Relaxation rate of a facilitated spin chain

In equilibrium the sites of an infinite chain independently hold 0 or 1, with probabilities 1/3 and 2/3. Site i is redrawn at rate 1 if at least one of the sets {i − 1, i + 1}, {i + 1, i + 3} and {i + 2, i + 3} holds only 1's, and is frozen otherwise. Bound the generator's gap Δ.

All bounds are rounded outwards (lower ones down, upper ones up). The percentage width comes from the printed bounds.

Minus the generator is H = Σhᵢ, where hᵢ = g(1 − average over site i), and the rate g depends on the context, which is written with a dot for that site. A site with 111 on its right is always mobile, so that string can spread to free any site, and only constants are invariant.

On 2 free sites (in parentheses) between fixed ones, the nonzero blocks of H are
0(00,01,10,11)011 (and 4 more with this spectrum): [[2,−2,0,0], [−1,3,0,−2], [0,0,2,−2], [0,−1,−1,2]]/3, characteristic polynomial x(x − 1)(3x² − 6x + 2), eigenvalues 0, (3 − √3)/3, 1, (3 + √3)/3
0(00,01)101 (and 6 more with this spectrum): [[2,−2], [−1,1]]/3, eigenvalues 0, 1
0(00,01,10,11)111 (and 1 more with this spectrum): [[4,−2,−2,0], [−1,3,0,−2], [−1,0,3,−2], [0,−1,−1,2]]/3, eigenvalues 0, 1 (×2), 2
1(01,10,11)100: [[2,0,−2], [0,2,−2], [−1,−1,2]]/3, eigenvalues 0, 2/3, 4/3

On 3 free sites, the slowest blocks of H are
0(000,001,010,011,100,101,110,111)101 (and 1 more with this spectrum): [[2,−2,0,0,0,0,0,0], [−1,3,0,0,0,−2,0,0], [0,0,4,−2,0,0,−2,0], [0,0,−1,3,0,0,0,−2], [0,0,0,0,2,−2,0,0], [0,−1,0,0,−1,4,0,−2], [0,0,−1,0,0,0,3,−2], [0,0,0,−1,0,−1,−1,3]]/3, characteristic polynomial x(x − 1)²(9x² − 21x + 8)(9x³ − 33x² + 32x − 6), eigenvalues 0, 0.245, (7 − √17)/6, 1 (×2), 1.25, …
1(000,001,010,011,100,101,110,111)011: [[2,−2,0,0,0,0,0,0], [−1,3,0,−2,0,0,0,0], [0,0,4,−2,0,0,−2,0], [0,−1,−1,4,0,0,0,−2], [0,0,0,0,2,−2,0,0], [0,0,0,0,−1,3,0,−2], [0,0,−1,0,0,0,3,−2], [0,0,0,−1,0,−1,−1,3]]/3, characteristic polynomial x(x − 1)²(3x² − 6x + 2)(9x³ − 36x² + 39x − 8), eigenvalues 0, 0.266, (3 − √3)/3, 1 (×2), 1.48, …

Upper bounds. A test function Σₓe^(ikx)uₓ gives Δ ≤ f/S, its Dirichlet form over its variance, per site. Below, [w] is 1 where the string w occurs and 0 elsewhere. For u = [000000] at k = 0, f sums probability × rate × |change|² over one direction of each move that contributes: 00000(1→0)011 8/19683 × 1/3 × 4; 00000(1→0)101 8/19683 × 1/3 × 1; 00000(1→0)111 16/19683 × 1/3 × 1; 10000(1→0)011 16/19683 × 1/3 × 1. S is the Fourier sum of the covariances at all distances, and both come from unrounded values. The best few distinct bounds from each length of string, with k the best multiple of π/2 or π/3 for each u:
u | mean | covariance at distance 0, 1, … | k | S | f | Δ ≤
[0] | 1/3 | 2/9 | 0 | 2/9 | 40/243 | 20/27
[00] | 1/9 | 8/81, 2/81 | 0 | 4/27 | 8/81 | 2/3
[10] | 2/9 | 14/81, −4/81 | π | 22/81 | 16/81 | 8/11
[000] | 1/27 | 26/729, 8/729, 2/729 | 0 | 46/729 | 8/243 | 12/23
[100] | 2/27 | 50/729, −4/729, −4/729 | π/2 | 58/729 | 112/2187 | 56/87
[0000] | 1/81 | 80/6561, 26/6561, 8/6561, 2/6561 | 0 | 152/6561 | 8/729 | 9/19
[00000] | 1/243 | 242/59049, 80/59049, 26/59049, 8/59049, … | 0 | 158/19683 | 8/2187 | 36/79
[000000] | 1/729 | 0.00137, 0.000455, 80/531441, 26/531441, … | 0 | 1444/531441 | 8/6561 | 162/361
Optimizing u on 2, 3, 7, 9 sites (2, 4, 64, 256 parameters, 0.5 s) gives Δ ≤ 0.616, 0.484, 0.271, 0.239 at k = 0.

Lower bounds. Let εₘ be the least nonzero level of m consecutive terms with the worst fixed boundary. Terms more than 3 apart commute, so their products are ≥ 0, and ‖h‖ ≤ 1. Squaring the block and adding its translates, as Knabe did, then gives Δ ≥ (mεₘ − 3²)/(m − 3), which no length below makes positive. More flexibly, a semidefinite program makes Σᵢⱼhᵢhⱼ/(m − |i − j|) − γΣhᵢ/m + Y⊗1 − 1⊗Y ≥ 0 on the block, where Y acts on the excited states of m − 1 terms, within each class of strings that they connect. Over all translates Y cancels and only distant products are missing, so H² ≥ γH and Δ ≥ γ.
m | largest matrix | εₘ ≥ | that boundary | unknowns in Y | γ | seconds
4 | 16 | 0.1627 | 0…011 | 257 | fails (≈ −0.19) | 0.1
5 | 32 | 0.1663 | 0…011 | 1224 | 0.0446 | 1
6 | 64 | 0.1262 | 0…011 | 5136 | 0.110 | 32
7 | 128 | 0.1540 | 0…011 | – | not run | 0.06
8 | 256 | 0.1496 | 0…011 | – | not run | 0.3

What mattered at m = 5. Each version of that inequality is limited by a worst block state (uncertified), whose products at distance 0, 1, … add up to about the best γ, in units of its energy. With Y = 0 it has ≈0, 56, 5, 10, 29% of its energy on successive terms, whereas Y forces equal shares.
version | % of its energy in the leading contexts | products by distance | γ
Y = 0 | 1·011: 65, 0·011: 20, 0·101: 10, 1·110: 5, the rest: <1 | 1.000, −0.079, −0.413, −1.078, ≈0 | none
no products beyond distance 3 | 0·011: 26, 0·101: 19, 1·011: 18, 0·111: 13, the rest: 24 | 1.000, −0.280, −0.082, −0.713 | none
full | 0·011: 30, 0·101: 23, 1·011: 16, 0·111: 14, the rest: 17 | 1.0000, −0.1623, −0.1723, −0.6846, 0.0638 | 0.0446

So 0.110 ≤ Δ ≤ 0.239, a width of 54% of the upper bound.